Which excitation classes a density-matrix bound needs: CN₂O₃ (SMILES O=C=N[N+](=O)[O-]), (8e, 6o)

The model geometry is planar Cs, with these bond lengths in Å: C–O1 1.14; C–N1 1.20; N1–N2 1.38; N2–O2 1.18; N2–O3 1.19. Angles: O1–C–N1 180°, C–N1–N2 150°, O2–N2–N1 116°, O3–N2–N1 115°. Dihedral: C–N1–N2–O2 180°. H is the Coulomb Hamiltonian of 8 electrons in the 6 natural orbitals of a ¹A′ CASSCF/cc-pVDZ solution, with 18 inner orbitals (18 a′) kept full. This finite model is defined by its integrals in double precision, and its lower bounds say nothing about the continuum.

Orbitals (Cs labels; main atomic weights):
1 (a″): π(C–N1); N1 2p 60%, C 2p 30%
2 (a″): π(N–O); N2 2p 52%, O3 2p 23%
3 (a″): mixed π; O1 2p 75%, N1 2p 14%
4 (a″): nonbonding π; O2 2p 51%, O3 2p 48%
5 (a″): π*(N–O); N2 2p 40%, O2 2p 28%, O3 2p 26%
6 (a″): π*(C–O1, C–N1); C 2p 53%, N1 2p 20%

The determinant Φ with occupations |222200⟩ lies at −371.1927 hartree. E is H's lowest singlet eigenvalue, in millihartree (mEh) from there, and −E will be called the correlation energy. If operators are sorted by whether each index is filled or empty in Φ, which classes tighten the lower bound?

Energy bounds are rounded outwards (lower ones down, upper ones up). The gaps and percentages that follow come from the printed numbers.

⟨H⟩ is linear in the one- and two-electron density matrices (the moments), so its minimum under conditions that every state obeys is a lower bound, here certified in interval arithmetic. The minimizing moments are called the optimum. With annihilators a, occupations n = a†a and their total N, ⟨B†B⟩ ≥ 0 for any linear combination B of monomials aa (D), a†a† (Q) or a†a (G). For aaa (T1) or a†aa (T2), the three-electron terms cancel in ⟨B†B + BB†⟩ ≥ 0. The moments are spin-invariant, and obey the sum rules ⟨X(N − 8)⟩ = ⟨XS_z⟩ = 0 for X = 1 or a†a.

Full CI (105 ¹A′ functions) gives a state Ψ with the leading weights |222200⟩ 0.930, |222020⟩ 0.047, |220202⟩ 0.011, |202220⟩ 0.0054, |022202⟩ 0.0020, |220211⟩ 0.0014 and occupations 1.995, 1.987, 1.972, 1.904, 0.110, 0.032. Ψ proves E ≤ −72.1669 and is numerically exact, so a lower bound's gap to that is its own slack. DQG gives E ≥ −73.480 in 0.1 s, a gap of 1.3131 mEh, or 1.8% of the correlation energy.

Write o for an annihilator on the filled orbitals 1, 2, 3 and 4, and v for one on the empty 5 and 6. The column Φ has ⟨B†B⟩, or ⟨B†B + BB†⟩, in Φ for a monomial B on distinct spin orbitals. Moments are uncertified. Barring one class of monomials from the B of DQG gives:
class | monomials | Φ | E ≥ without it | factor on the gap
oo (D) | C(8,2) = 28 | 1 | −73.996 | ×1.39
ov (D) | 8×4 = 32 | 0 | −73.609 | ×1.10
vv (D) | C(4,2) = 6 | 0 | −73.996 | ×1.39
o†o† (Q) | C(8,2) = 28 | 0 | −96.3 | ×18.4
o†v† (Q) | 8×4 = 32 | 0 | −78.90 | ×5.13
v†v† (Q) | C(4,2) = 6 | 1 | −94.0 | ×16.6
o†o (G) | 8×8 = 64 | 0 | −75.96 | ×2.89
o†v (G) | 8×4 = 32 | 0 | −84.84 | ×9.65
v†o (G) | 4×8 = 32 | 1 | −83.10 | ×8.33
v†v (G) | 4×4 = 16 | 0 | −75.48 | ×2.52

Without oo, the optimum violates D, for example on orbitals 3 [mixed π], 5 [π*(N–O)] and 6 [π*(C–O1, C–N1)]. Take B₁ = a₃↓a₃↑, B₂ = a₅↓a₅↑ and B₃ = a₆↓a₆↑.
rounded mean of | Ψ | optimum
B₁†B₁ = n₃↑n₃↓ | 0.9858 | 0.9853
B₂†B₂ = n₅↑n₅↓ | 0.0535 | 0.0529
B₃†B₃ = n₆↑n₆↓ | 0.0147 | 0.0127
B₁†B₂ = a†₃↑a†₃↓a₅↓a₅↑ | −0.0102 | −0.0164
B₁†B₃ = a†₃↑a†₃↓a₆↓a₆↑ | −0.1089 | −0.1079
B₂†B₃ = a†₅↑a†₅↓a₆↓a₆↑ | 0.0014 | −0.0117
For B = B₁ + 2B₂ + 7B₃, the last column gives ⟨B†B⟩ = 0.9853 + 4×0.0529 + 49×0.0127 − 4×0.0164 − 14×0.1079 − 28×0.0117 = −0.0846, against 0.3939 in Ψ.

Without o†o†, the optimum violates Q, for example on orbitals 4 [nonbonding π] and 5 [π*(N–O)]. Take B₁ = a†₅↑a†₅↓ and B₂ = a†₄↑a†₄↓.
rounded mean of | Ψ | optimum
B₁†B₁ = (1−n₅↑)(1−n₅↓) = 1 − n₅↑ − n₅↓ + n₅↑n₅↓ | 0.944 | 0.906
B₂†B₂ = (1−n₄↑)(1−n₄↓) = 1 − n₄↑ − n₄↓ + n₄↑n₄↓ | 0.048 | 0.038
B₁†B₂ = a₅↓a₅↑a†₄↑a†₄↓ = a†₄↑a†₄↓a₅↓a₅↑ | −0.212 | −0.235
In the last column the cross term's size exceeds the Cauchy–Schwarz limit √(0.906×0.038) = 0.186. For B = B₁ + 3B₂, ⟨B†B⟩ = 0.906 + 9×0.038 − 6×0.235 = −0.162, against 0.104 in Ψ.

Without o†v, the optimum violates G, for example on orbitals 2 [π(N–O)], 3 [mixed π], 5 [π*(N–O)] and 6 [π*(C–O1, C–N1)]. Take B₁ = a†₆↑a₃↑, B₂ = a†₃↓a₆↓ and B₃ = a†₂↑a₅↑.
rounded mean of | Ψ | optimum
B₁†B₁ = n₃↑(1−n₆↑) = n₃↑ − n₃↑n₆↑ | 0.983 | 0.976
B₂†B₂ = (1−n₃↓)n₆↓ = n₆↓ − n₃↓n₆↓ | 0.013 | 0.018
B₃†B₃ = (1−n₂↑)n₅↑ = n₅↑ − n₂↑n₅↑ | 0.006 | 0.011
B₁†B₂ = a†₃↑a₆↑a†₃↓a₆↓ = a†₃↑a†₃↓a₆↓a₆↑ | −0.109 | −0.127
B₁†B₃ = a†₃↑a₆↑a†₂↑a₅↑ = a†₂↑a†₃↑a₆↑a₅↑ | −0.008 | −0.083
B₂†B₃ = a†₆↓a₃↓a†₂↑a₅↑ = −a†₂↑a†₆↓a₅↑a₃↓ | 0.002 | −0.001
For B = B₁ + 4B₂ + 4B₃, the last column gives ⟨B†B⟩ = 0.976 + 16×0.018 + 16×0.011 − 8×0.127 − 8×0.083 − 32×0.001 = −0.272, against 0.415 in Ψ.

Now add one three-index class to DQG. An eigenvalue is the least value of a condition's mean square over B with coefficients of norm 1, here at the DQG optimum (– if above −10⁻⁵).
class | monomials | Φ | eigenvalue | E ≥ | gap closed
ooo (T1) | C(8,3) = 56 | 1 | – | −73.480 | 0%
oov (T1) | C(8,2)×4 = 112 | 0 | −0.00066 | −73.412 | 5.2%
ovv (T1) | 8×C(4,2) = 48 | 0 | – | −73.480 | 0%
vvv (T1) | C(4,3) = 4 | 1 | – | −73.480 | 0%
o†oo (T2) | 8×C(8,2) = 224 | 0 | −0.0018 | −73.330 | 11%
o†ov (T2) | 8×8×4 = 256 | 0 | −0.0014 | −73.144 | 26%
o†vv (T2) | 8×C(4,2) = 48 | 1 | – | −73.480 | 0%
v†oo (T2) | 4×C(8,2) = 112 | 1 | – | −73.480 | 0%
v†ov (T2) | 4×8×4 = 128 | 0 | −0.00032 | −73.462 | 1.4%
v†vv (T2) | 4×C(4,2) = 24 | 0 | – | −73.480 | 0%

Within o†ov, the DQG optimum violates T2, for example on orbitals 1 [π(C–N1)], 3 [mixed π] and 5 [π*(N–O)]. Take B₁ = a†₃↓a₅↑a₁↑ and B₂ = a†₃↓a₅↑a₃↑ (braces are anticommutators).
rounded mean of | Ψ | DQG
{B₁†, B₁} = n₁↑(1−n₃↓)n₅↑ + (1−n₁↑)n₃↓(1−n₅↑) = n₃↓ − n₁↑n₃↓ + n₁↑n₅↑ − n₃↓n₅↑ | 0.00375 | 0.00373
{B₂†, B₂} = n₃↑(1−n₃↓)n₅↑ + (1−n₃↑)n₃↓(1−n₅↑) | 0.00034 | 0.00004
{B₁†, B₂} = [(1−n₃↓)n₅↑ − n₃↓(1−n₅↑)]a†₁↑a₃↑ = −(n₃↓ − n₅↑)a†₁↑a₃↑ | 0.00016 | −0.00085
In the last column the cross term's size exceeds the Cauchy–Schwarz limit √(0.00373×0.00004) = 0.00039. For B = B₁ + 3B₂, ⟨B†B + BB†⟩ = 0.00373 + 9×0.00004 − 6×0.00085 = −0.00101, against 0.00777 in Ψ. Alone, this 2×2 block gives E ≥ −73.477, closing 0.2% of the gap.

Two classes in the same B also bring their cross terms. The best six of the 21 pairs within T1 or T2:
pair | their separate shares | E ≥ | gap closed
o†ov with v†oo | 26% and 0% | −72.864 | 47%
o†ov with v†ov | 26% and 1.4% | −72.877 | 46%
ooo with ovv | 0% and 0% | −72.972 | 39%
o†oo with o†ov | 11% and 26% | −72.974 | 39%
o†oo with v†ov | 11% and 1.4% | −73.027 | 34%
o†ov with v†vv | 26% and 0% | −73.137 | 26%

Across o†ov and v†oo, the DQG optimum violates T2, for example on orbitals 1 [π(C–N1)], 4 [nonbonding π] and 5 [π*(N–O)]. Take B₁ = a†₅↓a₄↑a₁↑ and B₂ = a†₄↓a₅↑a₁↑.
rounded mean of | Ψ | DQG
{B₁†, B₁} = n₁↑n₄↑(1−n₅↓) + (1−n₁↑)(1−n₄↑)n₅↓ = n₅↓ + n₁↑n₄↑ − n₁↑n₅↓ − n₄↑n₅↓ | 0.9428 | 0.9440
{B₂†, B₂} = n₁↑(1−n₄↓)n₅↑ + (1−n₁↑)n₄↓(1−n₅↑) | 0.0498 | 0.0465
{B₁†, B₂} = −[n₁↑ + (1−n₁↑)]a†₄↑a†₄↓a₅↓a₅↑ = −a†₄↑a†₄↓a₅↓a₅↑ | 0.2118 | 0.2114
In the last column the cross term's size exceeds the Cauchy–Schwarz limit √(0.9440×0.0465) = 0.2095. For B = 2B₁ − 9B₂, ⟨B†B + BB†⟩ = 4×0.9440 + 81×0.0465 − 36×0.2114 = −0.0679, against 0.1802 in Ψ. Alone, this 2×2 block gives E ≥ −73.467, closing 1.0% of the gap.

Across o†ov and v†ov, the DQG optimum violates T2, for example on orbitals 3 [mixed π], 5 [π*(N–O)] and 6 [π*(C–O1, C–N1)]. Take B₁ = a†₅↓a₆↑a₃↑ and B₂ = a†₃↓a₆↑a₃↑.
rounded mean of | Ψ | DQG
{B₁†, B₁} = n₃↑(1−n₅↓)n₆↑ + (1−n₃↑)n₅↓(1−n₆↑) = n₅↓ − n₃↑n₅↓ + n₃↑n₆↑ − n₅↓n₆↑ | 0.00263 | 0.00062
{B₂†, B₂} = n₃↑(1−n₃↓)n₆↑ + (1−n₃↑)n₃↓(1−n₆↑) | 0.00012 | 0.00025
{B₁†, B₂} = −[n₃↑n₆↑ − (1−n₃↑)(1−n₆↑)]a†₃↓a₅↓ = (1 − n₃↑ − n₆↑)a†₃↓a₅↓ | −0.00010 | −0.00078
In the last column the cross term's size exceeds the Cauchy–Schwarz limit √(0.00062×0.00025) = 0.00039. For B = B₁ + B₂, ⟨B†B + BB†⟩ = 0.00062 + 0.00025 − 2×0.00078 = −0.00069, against 0.00255 in Ψ. Alone, this 2×2 block gives E ≥ −73.468, closing 0.9% of the gap.

From the best pair, classes are added according to the eigenvalue that they expose at the last optimum.
added | eigenvalue | spin-adapted operators | E ≥ | gap over −E | DQG gap closed | seconds
o†ov, v†oo | −0.0024 | 140 | −72.864 | 0.97% | 47% | 0.3
v†ov | −0.00066 | 188 | −72.666 | 0.69% | 62% | 0.5
v†vv | −0.00084 | 198 | −72.2983 | 0.18% | 90% | 1
o†oo | −0.00010 | 286 | −72.1998 | 0.046% | 97% | 1.4
o†vv | −0.00004 | 306 | −72.1733 | 0.0089% | 99.5% | 1.5
ooo, oov, ovv, vvv | not calculated | 396 | −72.1733 | 0.0089% | 99.5% | 2.7

With 35% of the operators, o†ov and v†oo bring 47% of what all of T1 and T2 bring.